Finite-size gap criteria for a qutrit chain with a matrix-product ground state

On an infinite chain with the states |0⟩, |1⟩, |2⟩, Ω has amplitudes ⋯A(s₁)A(s₂)⋯, where
A(0) = [[0,1], [1,0]]
A(1) = [[0,2], [−1,0]]
A(2) = [[1,0], [0,1]]
In H = Σhᵢ, each h projects 2 adjacent sites on the kernel of their density matrix in Ω. Bound the bulk gap Δ.

All bounds are rounded outwards (lower ones down, upper ones up). The percentage width comes from the printed bounds, as does the percentage after “at least”, which is rounded down.

The entries of A(s₁)A(s₂) give the 2-site states that occur in Ω:
(1,1): |00⟩ − |01⟩ + 2|10⟩ − 2|11⟩ + |22⟩
(1,2): |02⟩ + 2|12⟩ + |20⟩ + 2|21⟩
(2,1): |02⟩ − |12⟩ + |20⟩ − |21⟩
(2,2): |00⟩ + 2|01⟩ − |10⟩ − 2|11⟩ + |22⟩
They span 4 of 9 dimensions. Products of length 2 span all 2×2 matrices and 3 sites have exactly 4 zero-energy states. So on any longer stretch those differ only by their end indices, and Ω is the infinite chain's only one. The range of h is the orthogonal complement, spanned by these orthogonal vectors (squared norms in brackets):
φ₁ = |00⟩ − |22⟩ (2); φ₂ = |00⟩ + |11⟩ + |22⟩ (3); φ₃ = |00⟩ − 6|01⟩ − 6|10⟩ − 2|11⟩ + |22⟩ (78)
φ₄ = |02⟩ − |20⟩ (2)
φ₅ = |12⟩ − |21⟩ (2)

H² is H plus anticommutators, and only those of overlapping terms can be negative. Projectors obey {h₁,h₂} ≥ −c(h₁ + h₂), where c² is the largest eigenvalue x < 1 of h₁h₂. Its distinct blocks with such an x above 0, with the inner products of the unnormalized vectors:
φ₁|0⟩, φ₁|1⟩, φ₂|0⟩, φ₂|1⟩, φ₃|0⟩, φ₃|1⟩, φ₄|2⟩, φ₅|2⟩ against |0⟩φ₁, |1⟩φ₁, |0⟩φ₂, |1⟩φ₂, |0⟩φ₃, |1⟩φ₃, |2⟩φ₄, |2⟩φ₅: [[1,0,1,0,1,0,1,0], [0,0,0,0,−6,0,0,1], [1,0,1,0,1,−6,−1,0], [0,0,0,1,−6,−2,0,−1], [1,−6,1,−6,37,6,−1,0], [0,0,−6,−2,6,40,0,−1], [−1,0,1,0,1,0,−1,0], [0,−1,0,1,0,1,0,−1]]; (4x − 1)²(x − 1)⁴(28561x² − 3718x + 81) = 0; x = 1/4
φ₁|2⟩, φ₂|2⟩, φ₃|2⟩, φ₄|0⟩, φ₄|1⟩, φ₅|0⟩, φ₅|1⟩ against |2⟩φ₁, |2⟩φ₂, |2⟩φ₃, |0⟩φ₄, |1⟩φ₄, |0⟩φ₅, |1⟩φ₅: [[1,−1,−1,1,0,0,0], [−1,1,1,1,0,0,1], [−1,1,1,1,−6,−6,−2], [−1,−1,−1,−1,0,0,0], [0,0,6,0,0,−1,0], [0,0,6,0,−1,0,0], [0,−1,2,0,0,0,−1]]; (676x − 81)(4x − 1)³(x − 1)³ = 0; x = 1/4
So c ≤ 1/2: H² ≥ (1 − 2c)H just fails.

Finite-size criteria. Let εₘ be the least nonzero level of m consecutive terms. Here ε₅ ≥ 0.2630, so for weights wⱼ the translates of (Σwⱼhⱼ)² sum to at least ε₅(Σwⱼ)²H/5, by Cauchy–Schwarz. That sum counts the products of terms n apart with weight qₙ = Σwⱼwⱼ₊ₙ. Compared with q₁H², it lacks only products of commuting terms, which are ≥ 0, and h² = h bounds its excess.
Knabe's flat weights: w = (1, 1, 1, 1, 1), q = (5, 4, 3, 2, 1), so 4H² + H ≥ (5²/5)·0.2630H, and Δ ≥ 0.0787.
Gosset and Mozgunov's j(m + 1 − j): w = (5, 8, 9, 8, 5), q = (259, 224, 154, 80, 25), so 224H² + 35H ≥ (35²/5)·0.2630H, and Δ ≥ 0.131.

The transfer map E(X) = ΣA(s)XA(s)ᵀ is [[1,5], [2,1]] on X₁₁,X₂₂ and [[1,−1], [−1,1]] on X₁₂,X₂₁. From x(x − 2)(x² − 2x − 9) = 0 its top eigenvalue is λ = 1 + √10, with left eigenvector L = diag(1, 1.581) and right R = diag(1, 0.6325). The next in modulus is −2.162, so the correlation length is 1.53.

Upper bound. Superpose, with phases zˣ = e^(ikx), the states in which site x has B in place of A, where B(0) = e₂₁, B(1) = −e₂₁, B(2) = e₁₁ in matrix units eᵢⱼ. A term of H feels only the copies with B under it, and each φ contributes (from unrounded λ, L and R, here and below):
φ | N = ⟨φ|BA + zAB⟩ | tr(N†LNR)/‖φ‖²
φ₁ | −e₁₁ + e₂₂ | 1.0000
φ₂ | e₁₁ − e₂₂ | 0.66667
φ₃ | e₁₁ − e₂₂ | 0.025641
φ₄ | −e₁₂ + e₂₁ | 1.1068
φ₅ | −2e₁₂ − e₂₁ | 2.0555
The sum 4.855, over λ²tr(LR) = 34.65, is the energy per site: 0.1401 at k = π. Less their component 0.500 along Ω, copies 0,1,2,3 sites apart overlap by 0.250, −0.130, 0.0675, −0.0350, and the Fourier sum of all overlaps is the squared norm per site, 0.7906. So Δ ≤ 0.178. The single mode Σₓe^(ikx)(Oₓ − ⟨O⟩)Ω with O = |1⟩⟨2| and k = 0 gives 0.417. Optimizing B on 1, 2, 3, 4, 5 sites (8, 24, 72, 216, 648 parameters, 3 s) gives Δ ≤ 0.177, 0.1730, 0.1726, 0.1725, 0.1725 at k = π.

The lower bounds from each length follow. A semidefinite program also finds a γ for which H² − γH splits into positive m-term pieces and positive distant products, so Δ ≥ γ.
m | largest matrix | εₘ ≥ | Knabe | Gosset–Mozgunov | unknowns in the program | γ | seconds
2 | 14 | 1/2 | none | none | 8 | none | 0.01
3 | 41 | 0.3577 | 0.0365 | 0.0801 | 144 | 0.138 | 0.08
4 | 122 | 0.2964 | 0.0618 | 0.114 | 1521 | 0.1650 | 2
5 | 365 | 0.2630 | 0.0787 | 0.131 | – | not run | 0.1

So 0.1650 ≤ Δ ≤ 0.1725, a width of 4.3% of the upper bound. The level ε₅ exceeds Δ by at least 52%.

Multiplying A(0) by t and rebuilding h gives these brackets, from γ on 4 terms and B on 4 sites:
t | correlation length | Δ
1/3 | 12.1 | 0.00305 to 0.00340
1/2 | 5.44 | 0.0151 to 0.0167
1 | 1.53 | 0.165 to 0.173
2 | 3.14 | 0.0456 to 0.0484
3 | 5.69 | 0.0112 to 0.0153